Seven quantum particles joined as a network of 12 bonds: bounds from springs

Seven distinguishable particles of mass 1 move in the three-dimensional continuum at zero total momentum. They are bonded along 16, 17, 24, 25, 34, 35, 36, 37, 46, 47, 56, 57, and H = Σpᵢ²/2mᵢ + Σ_bonds v(r), with ħ = 1. Bound the ground-state energy E for v = ln r and v = r.

Bounds are rounded outwards (lower ones down, upper ones up), and the constants in their formulas in the safe direction. Percentages come from the printed numbers.

If the kinetic energy is at least Σap², with each p conjugate to its bond, then E is at least the sum of the lowest levels e(a) of ap² + v. The naive split divides each particle's 1/2m equally among its bonds. Any springs kr²/2 on the bonds give a split that wastes nothing: if their ground state has ⟨r²⟩ = (3/2)D on a bond, then a = kD²/2 and p = Σₗ⟨rₗ·r⟩pₗ/⟨r²⟩ (optimized Hall–Post). In the tables D, a and e are rounded down in turn, and sums count each bond of a row. For k = 1 the normal modes' z = ω² solve (z − 4)²(z² − 8z + 10)(z² − 8z + 14) = 0, and are 1.55, 2.59, 4, 4, 5.41, 6.45, so Σω = ΣD ≈ 11.72.
bonds | naive a | D | a
16, 17, 24, 25 | 1/4 + 1/8 = 3/8 | 1.085369 | 0.589012
34, 35, 36, 37 | 1/8 + 1/8 = 1/4 | 0.913225 | 0.416989
46, 47, 56, 57 | 1/8 + 1/8 = 1/4 | 0.931321 | 0.433679

For v = ln r, scaling gives e(a) ≥ 1.04433 + (ln a)/2. The best springs obey k ∝ 1/D, solved by iteration (0.06 s) and rounded.
bond | naive e | e at k = 1 | tuned k | D | a | e
16 (×4) | 0.5539 | 0.7796 | 0.76 | 1.21497 | 0.56093 | 0.7552
34 (×4) | 0.3511 | 0.6069 | 1 | 0.92671 | 0.42939 | 0.6216
46 (×4) | 0.3511 | 0.6266 | 0.96 | 0.96184 | 0.44406 | 0.6384
Summing over bonds gives E ≥ 5.0244 (naive), 8.0524 (k = 1) and 8.0608 (tuned k). Parabolas α + 0.52 kr²/2 that touch v lie above it, so envelope theory gives Σα + (3/2)Σω ≤ −1.4459 + 16.6408 × √0.52, and E ≤ 10.5540. A Gaussian with variances sD has ⟨H⟩ ≤ 4.1602/s + 6 ln s + 4.5373, so E ≤ 8.3402 at s = 0.693. Write it as exp(−ρ²/4s). Any function of this hyperradius ρ sees at most −0.92449∇² + 12 ln ρ − 12.465 in 18 dimensions, the operator that reproduces those terms, so E ≤ 8.2853.
Thus 8.0608 ≤ E ≤ 8.2853. Relative to ⟨T⟩ = 6, the three splits fall short by 54%, 3.9% and 3.7%, and the envelope misses by 38%. Tuning the springs closes 4% of the gap left at k = 1.

For v = r, scaling gives e(a) ≥ 2.3381 a^(1/3). The best springs obey k ∝ 1/√D, solved by iteration (0.06 s) and rounded.
bond | naive e | e at k = 1 | tuned k | D | a | e
16 (×4) | 1.686 | 1.95991 | 0.9 | 1.132973 | 0.577632 | 1.94721
34 (×4) | 1.472 | 1.74677 | 1 | 0.917929 | 0.421296 | 1.75277
46 (×4) | 1.472 | 1.76977 | 0.99 | 0.941615 | 0.438886 | 1.77683
Summing over bonds gives E ≥ 18.520 (naive), 21.90580 (k = 1) and 21.90724 (tuned k). Parabolas α + 0.807 kr²/2 that touch v lie above it, so envelope theory gives Σα + (3/2)Σω ≤ 7.736 + 17.219 × √0.807, and E ≤ 23.205. A Gaussian with variances sD has ⟨H⟩ ≤ 4.3048/s + 19.104 √s, so E ≤ 21.971 at s = 0.588. Functions of its hyperradius see at most −0.95663∇² + 4.5658 ρ in 18 dimensions, so E ≤ 21.957.
Thus 21.90724 ≤ E ≤ 21.957. Relative to the best upper bound, the three splits fall short by 16%, 0.23% and 0.23%, and the envelope misses by 5.7%. Tuning the springs closes 3% of the gap left at k = 1.